Three strictly correlated electrons in a Gaussian dot with a power-law core

In the continuous plane, three electrons have a density ρ that is the sum of a part ∝ (1 + r²/4)⁻⁴, holding 1.5, and a part ∝ exp(−r²/4), holding 1.5. Pairs at distance d repel with w = 1/d. V is the least mean repulsion of any plan, a joint distribution of the 3 positions with density ρ.

Bounds on V and on integrals are rounded outwards (lower ones down, upper ones up), and percentages come from the printed numbers unless stated otherwise. The tangent's constant term is rounded down.

For a closed-form bound, project each position stereographically to a unit vector X in three dimensions, with r = 1.5 on the equator. Then 1/d = cc′/|X − X′| for c² = 3/(2.25 + r²). By its tangent in |X − X′|² near 1.7², 1/|X − X′| is at least 0.6787 + 0.2035 X·X′. The pair sums are squares of Σc and ΣcX less self-terms, and a mean square is at least the squared mean. With ∫ρc ≥ 2.544, ∫ρc² ≤ 2.282 and |∫ρcX| ≥ 0.65, this gives V ≥ ½[0.6787(2.544² − 2.282) + 0.2035(0.65² − 2.282)] ≥ 1.23.

Upper bounds. The mean number N(r) within r is 1, 2 at r = 0.958, 1.72. Cut ρ into 1200 thin annuli of equal weight, deal them into 400 equally likely configurations, optimize each one's angles and rotate it at random. Placing electrons at N(r) = t, 1 + t, 2 + t for 0 < t < 1 gives V ≤ 1.29211, the zigzag t, 2 − t, 2 + t gives 1.24431, and annealing the deal gives 1.23838 (2 s).

Lower bounds. Suppose w ≥ g = u(r) + u(r′) + Σ_{l≤L} K_l(r, r′) cos lθ at all radii and mutual angles θ, where each kernel K_l is positive semidefinite. Summed over all pairs and self-pairs, its term is a sum of squared multipole moments, which average at least those of ρ (zero for l > 0). So V ≥ 2∫ρu + ½∬ρρK₀ − ½Σ∫ρK_l(r, r). A semidefinite program finds g in 18 radial splines, and interval arithmetic checks it everywhere, lowering it slightly where needed. Gaps to the best plan are relative to its repulsion:
L | unknowns | V ≥ | gap | time | g at r = r′ = 1.3
0 | 171 | 1.12173 | 9.4% | 6 s | 0.385
1 | 342 | 1.23761 | 0.062% | 7 s | 0.518 + 0.148 cos θ
2 | 513 | no gain | 0.062% | 6 s | 0.518 + 0.148 cos θ
3 | 684 | no gain | 0.062% | 7 s | 0.518 + 0.148 cos θ
Terms of g under 0.0005 in size are left out.

So 1.23761 ≤ V ≤ 1.23838. What follows is uncertified. In the best plan, multipole fluctuations account for 23% of the unrounded gap (l = 0) and 19% (l = 1). The rest is any other l, w − g on the plan's pairs, and discretization.

The bound's derivative approximates the Kantorovich potential v = δV/δρ; a trap −v would balance the repulsion. The last three columns are averages over the best plan, for an electron at r and for the count within r:
r | N(r) | ρ | v − v(3) | r² × outward force | distance to nearest neighbour | count's variance
0.38 | 0.20 | 0.43 | 0.795 | 0.04 | 1.9 | 0.16
0.69 | 0.60 | 0.33 | 0.696 | 0.17 | 1.7 | 0.24
0.89 | 0.90 | 0.27 | 0.621 | 0.30 | 1.7 | 0.22
1.1 | 1.21 | 0.21 | 0.540 | 0.47 | 1.9 | 0.26
1.3 | 1.50 | 0.17 | 0.463 | 0.64 | 2.0 | 0.26
1.5 | 1.75 | 0.13 | 0.390 | 0.80 | 2.0 | 0.49
1.8 | 2.08 | 0.086 | 0.289 | 1.03 | 2.1 | 0.40
2.2 | 2.41 | 0.051 | 0.173 | 1.27 | 2.2 | 0.24
3 | 2.80 | 0.016 | 0 | 1.58 | 3.2 | 0.16

How closely the rounded series for g follow w at r = r′ = 1.3:
θ | w | L = 1 | L = 2 | L = 3
15° | 2.947 | 0.661 | 0.661 | 0.661
30° | 1.486 | 0.646 | 0.646 | 0.646
45° | 1.005 | 0.623 | 0.623 | 0.623
60° | 0.769 | 0.592 | 0.592 | 0.592
75° | 0.632 | 0.556 | 0.556 | 0.556
90° | 0.544 | 0.518 | 0.518 | 0.518
105° | 0.485 | 0.480 | 0.480 | 0.480
120° | 0.444 | 0.444 | 0.444 | 0.444
150° | 0.398 | 0.390 | 0.390 | 0.390
180° | 0.385 | 0.370 | 0.370 | 0.370

Each program's dual is a relaxed pair distribution. In any plan 3 + 2⟨Σ_{i<j} cos lθ⟩ is a mean square, but these distributions need to keep it nonnegative only for l ≤ L:
l | L = 1 | L = 2 | L = 3 | plan
1 | 0.2 | 0.2 | 0.2 | 0.2
2 | 0.5 | 0.5 | 0.5 | 0.5
3 | 7 | 7 | 7 | 7
4 | 0.9 | 0.8 | 0.9 | 2.4
5 | 2.2 | 2.1 | 2.2 | 1.5
6 | 5 | 5 | 5 | 4

Some of the plan's configurations, as radii and angles from the outermost, with their repulsion before rounding:
2.1 at 0°, 1.9 at 137°, 0.26 at 254°: repulsion 1.22
2.5 at 0°, 1.4 at 124°, 0.47 at 265°: repulsion 1.23
1.7 at 0°, 1.6 at 119°, 0.62 at 241°: repulsion 1.33
3.9 at 0°, 0.92 at 104°, 0.76 at 267°: repulsion 1.08
3.3 at 0°, 0.89 at 103°, 0.83 at 260°: repulsion 1.15